Error bounds on the dipole moment μ_z of InF

InF has a bond of 2.01 Å, with z pointing from In to F. Ĥ is the Coulomb Hamiltonian of 10 electrons (20 more are frozen) in 8 orbitals: 5σ² 6σ² 3π⁴ 7σ² of Hartree–Fock (RHF) in def2-TZVP (whose core potential replaces a further 28 electrons, not counted in the labels), and the span of their 3 most occupied MP2 natural virtuals. Its rounded integrals define a finite-basis problem, not the continuum one. Energies are in mEh, with totals counted from E(RHF) = −288.756 Eh. The Fock levels are 5σ −1019, 6σ −574, 3π −535, 7σ −353, 4π 727 and 8σ 807. Percentages are uncertified weights of vectors in excitations i → a of the RHF determinant (only the largest are listed).

ψ is the lowest of 328 ¹A₁ states (in C₂v), and A is the dipole moment μ_z, Σqz over all charges q, about the centre of nuclear charge (in D). Operators are projected on these states. Enclose ⟨A⟩ in ψ from the means E, a and standard deviations σ, Δ of Ĥ, A in trial states φ: configuration interaction truncated by excitation rank. A sharp floor under the second level may be used. Bounds are rounded outwards. Widths are taken from the printed bounds; other table entries, intermediate steps and diagnostics use unrounded values.

As an exception, ratios quoted in the text come from the printed numbers. Bounds on sin θ and the margin after ± are rounded up, and the worst-case cos θ down.

The one-electron matrix of A has the rounded eigenvalues −8.3, −8.08 (×2), −4.31, −4.24 (×2), 1.47, 4.53, and the frozen electrons add 33.77. Filling the unrounded ones from either end with 5 pairs gives A₋ = −32.3 ≤ A ≤ A₊ = 20.2. Shell by shell, RHF gives 33.772 (frozen electrons) + 2×1.227 (5σ) − 2×6.855 (6σ) − 4×7.933 (3π) + 2×2.907 (7σ) ≈ −3.40. The determinant's Δ² = 2×2.75² (7σ → 8σ) + 4×0.739² (3π → 4π) + 2×0.648² (6σ → 8σ) + 2×0.511² (5σ → 8σ) ≈ 4.3², and its σ² = 474² is 40% 6σ 3π → 4π 8σ, 38% 3π² → 4π² and 9.1% 6σ² → 8σ². The second ¹A₁ level (97% 3π → 4π), rounded down, is β = 731. A verified Cholesky factorization of Ĥ − β plus a rank-one term proves that only ψ lies below it (this step needs the whole matrix, and is not timed below).

Write ψ = φ cos θ + χ sin θ, with χ ⊥ φ. Any admixture of levels above β adds to the spread of φ's energy, so (Temple, Eckart) tan θ ≤ σ/(β − E), which for CISD is 140.9/(731 + 80.8): at worst, sin θ = 0.171 and cos θ = 0.9852. If B ⪰ 0 has mean b in φ, Cauchy–Schwarz gives ⟨B⟩ ≥ ⟨ψ|B|φ⟩²/b ≥ (b cos θ − Δ sin θ)²/b for a positive bracket (Weinhold). Here a = −3.15 and Δ = 4.236. For B = A + 32.3 the bracket is 29.15×0.9852 − 4.236×0.171 = 27.99, so ⟨A⟩ ≥ −32.3 + 27.99²/29.15 ≈ −5.5. For B = 20.2 − A the bracket is 23.35×0.9852 − 4.236×0.171 = 22.28, so ⟨A⟩ ≤ 20.2 − 22.28²/23.35 ≈ −1.0. Without Δ, the bound a ± (A₊ − A₋) sin θ = −3.15 ± 8.98 is 4.0 times as wide.

The same steps for each trial state, with the milliseconds taken to find it, give:
φ | dimension | ms | E | σ | a | Δ | sin θ ≤ | lower | upper
RHF | 1 | <0.1 | 0.0 | 474 | −3.40 | 4.33 | 0.544 | −15.8 | 7.3
CISD | 44 | 0.3 | −80.8 | 141 | −3.15 | 4.24 | 0.171 | −5.5 | −1.0
CISDT | 127 | 0.8 | −82.4 | 104 | −3.20 | 4.20 | 0.127 | −4.8 | −1.7
CISDTQ | 251 | 3 | −84.6 | 34.0 | −3.17 | 4.21 | 0.0417 | −3.58 | −2.78
CISDTQ5 | 309 | 4 | −84.8 | 4.95 | −3.17 | 4.21 | 0.00607 | −3.23 | −3.12

The RHF value, −3.402, is first excluded by CISDTQ5, and that proves that correlation in this space raises ⟨A⟩ by 0.17 to 0.29 D. ⟨A⟩ is negative, as CISD is the first to prove, so that the F end is the negative one. The width at CISDTQ5 is 48% of 0.229, the distance from RHF's −3.402 to the uncertified true −3.173.

Diagonalization (uncertified) gives E₀ = −84.83 and ⟨A⟩ = −3.173, and locates the slack. For some of the trial states, the table compares the bound on sin θ that an exact E₀ would allow with the true value, and then shows what the error χ is made of and how much it changes ⟨A⟩:
φ | E − E₀ | Eckart's √((E − E₀)/(β − E₀)) | true sin θ | χ | unsigned cosine of χ and (A − a)φ | linear term, sin 2θ ⟨χ, Aφ⟩ | ⟨A⟩ − a
CISD | 4.0 | 0.070 | 0.031 | 54% quadruples | 0.12 | −0.032 | −0.021
CISDT | 2.4 | 0.055 | 0.024 | 87% quadruples | 0.11 | 0.021 | 0.028
CISDTQ | 0.18 | 0.016 | 0.0057 | 92% 5-fold excitations | 0.022 | −0.0011 | −0.00054
CISDTQ5 | 0.0037 | 0.0022 | 0.00077 | 97% 6-fold excitations | 0.019 | 0.00012 | 0.00013

At CISDT, the bound on sin θ is 5.3 times the truth: it allows for an error only 816 above E₀, while the root-mean-square excitation is 4320. For CISDT, (A − a)φ is 90% singles and χ mainly quadruples, and taking the two as parallel overstates the linear term 9.1-fold.

With CISDTQ5's sin θ ≤ 0.00607, other observables are bounded too:
observable | range | RHF | a | Δ | lower | upper
occupation of 4π, the number of electrons in that shell | [0, 4] | 0 | 0.0427 | 0.266 | 0.0395 | 0.0461
spatial extent, Σr² over the 10 active electrons, about the centre of nuclear charge (in a₀²) | [86.4, 122.2] | 96.108 | 96.074 | 3.73 | 96.028 | 96.120

Varying In–F, with new orbitals, CISDTQ5 gives:
In–F | β − E | σ | sin θ ≤ | range | a | Δ | lower | upper
1.70 Å | 784 | 3.70 | 0.00472 | [−25.3, 22.4] | −0.882 | 3.77 | −0.918 | −0.845
2.01 Å | 816 | 4.95 | 0.00607 | [−32.3, 20.2] | −3.17 | 4.21 | −3.23 | −3.12
2.40 Å | 746 | 6.36 | 0.00853 | [−44.5, 16.6] | −6.07 | 4.59 | −6.15 | −5.98
2.70 Å | 704 | 7.46 | 0.0106 | [−53.9, 13.5] | −8.21 | 4.70 | −8.32 | −8.10
3.20 Å | 694 | 9.21 | 0.0133 | [−69.4, 7.6] | −11.61 | 4.59 | −11.74 | −11.48

So ⟨A⟩ falls at each step from 1.70 Å to 3.20 Å.